Is Seidl's plan optimal for two electrons with a softened Coulomb repulsion?

On a continuous line, the unit cells from x = 0 to 10 have constant densities ρ = A 0.35, B 0.7, C 0.35, D 0.2, E 0.1, F 0.1, G 0.05, H 0.05, J 0.05, K 0.05. Pairs at distance d repel with w = 1/√(d² + 42.25). V is the least mean repulsion of any plan, a joint distribution of the 2 positions with density ρ.

Bounds on V are rounded outwards (lower ones down, upper ones up), and percentages come from the printed numbers. Numbers after “at least” are rounded down, and those after “within” up, as is the constant κ.

With ∫xρ = 5.4 and ∫x²ρ ≈ 24.57, the mean d² of a pair is at most 2(24.57 − 29.16/2) ≈ 20.0, which would need a fixed centre of mass. As w is falling and convex in d², V ≥ 0.126.

The running totals of ρ are 0.35, 1.05, 1.4, 1.6, 1.7, 1.8, 1.85, 1.9, 1.95, 2. Seidl's plan puts particles where they reach t and t + 1, for t uniform in (0, 1), moving linearly through
t | positions | repulsion, at the unrounded positions
0 | 0, 1.93 | 0.147
0.05 | 0.14, 2 | 0.148
0.35 | 1, 2.86 | 0.148
0.4 | 1.07, 3 | 0.147
0.6 | 1.36, 4 | 0.143
0.7 | 1.5, 5 | 0.135
0.8 | 1.64, 6 | 0.128
0.85 | 1.71, 7 | 0.119
0.9 | 1.79, 8 | 0.111
0.95 | 1.86, 9 | 0.104
1 | 1.93, 10 | 0.096
Integrating over t gives V ≤ 0.13754395. The plan would be optimal if w were convex in d, but w is concave below d ≈ 4.60. The tangent at d = 8.27 stays under w down to 0, and using it on that stretch makes w convex and gives V ≥ 0.13147652. The two differ because neighbours come within 1.86.

A plan on cell centres becomes a continuous one, with the same distances, when all particles slide together across their cells. This one gives V ≤ 0.13621:
probability | cells | d | repulsion, rounded
0.1 | AE | 4 | 0.13102
0.1 | AF | 5 | 0.12194
0.05 | AG | 6 | 0.11305
0.05 | AH | 7 | 0.10468
0.05 | AJ | 8 | 0.09701
0.05 | BB | 0 | 0.15385
0.35 | BC | 1 | 0.15206
0.2 | BD | 2 | 0.14704
0.05 | BK | 8 | 0.09701

For a lower bound, take any plan and round each coordinate up or down at random, independently and without bias, to a mesh of spacing h. That adds a variance of h²/6 on average, so if w″ ≤ κ the repulsion rises by at most κh²/6 for each pair. Here w″ peaks at d² = 63.375, and κ = 0.000737 suffices. Whatever the plan, each cell's weight goes equally to its ends, giving node occupations m. So for any potential u on the nodes, the rounded plan costs at least the mesh bound, Σmu + min(repulsion − Σu), minimized over all their configurations. For h = 1, with an optimal u rounded:
x = 0, 1, 2, 3, 4, 5, 6, 7, 8, 9, 10: m = 0.175, 0.525, 0.525, 0.275, 0.15, 0.1, 0.075, 0.05, 0.05, 0.05, 0.025; u = 0.04508, 0.05374, 0.05876, 0.05697, 0.04961, 0.04053, 0.03163, 0.02297, 0.01461, 0.00694, 0
Rounded down, Σmu is 0.098711 and the minimum is 0.036326, with particles at 2 and 2.

Finer meshes, with upper bounds from sliding plans across cells of side h (the best of which stands for V in gap/V), give
h | nodes | mesh bound | κh²/6, rounded up | V ≥ | V ≤ | gap/V | time
1 | 11 | 0.13503 | 0.00013 | 0.13490 | 0.13621 | 0.97% | 0.01 s
1/2 | 21 | 0.13545 | 0.00004 | 0.13541 | 0.13576 | 0.26% | 0.01 s
1/4 | 41 | 0.135561 | 0.000008 | 0.135553 | 0.135627 | 0.055% | 0.01 s
1/8 | 81 | 0.1355830 | 0.0000020 | 0.1355810 | 0.1356001 | 0.014% | 0.03 s
1/16 | 161 | 0.1355888 | 0.0000005 | 0.1355883 | 0.1355933 | 0.0037% | 0.05 s
1/32 | 321 | 0.13559042 | 0.00000012 | 0.13559030 | 0.13559145 | 0.00085% | 0.2 s

In the finest mesh plan, particles can coincide, and the centre of mass has variance 0.94, against 1.8 in Seidl's. A particle's mean distance to its nearest neighbour, by its cell, is (uncertified)
cell | A | B | C | D | E | F | G | H | J | K
Seidl's plan | 1.86 | 3.70 | 1.86 | 2.29 | 3.07 | 3.93 | 4.82 | 5.75 | 6.68 | 7.61
mesh plan | 5.03 | 1.99 | 0.89 | 2.36 | 4.23 | 5.18 | 5.90 | 6.66 | 7.46 | 8.32

The best of these bounds are 0.13559030 ≤ V ≤ 0.13559145, so Seidl's plan is too high by at least 1.4%. Changing the range in w = 1/√(d² + s), and taking the better of the mesh h = 1/16 and the bounds from Seidl's plan:
s | V ≥ | V ≤ | Seidl's plan | which is
4 | 0.293607 | 0.293646 | 0.293646 | within 0.014%, but not proved optimal
16 | 0.19666 | 0.19669 | 0.19908 | too high by at least 1.2%
110.25 | 0.08959 | 0.08960 | 0.09056 | too high by at least 1.0%
380.25 | 0.050226 | 0.050227 | 0.050461 | too high by at least 0.46%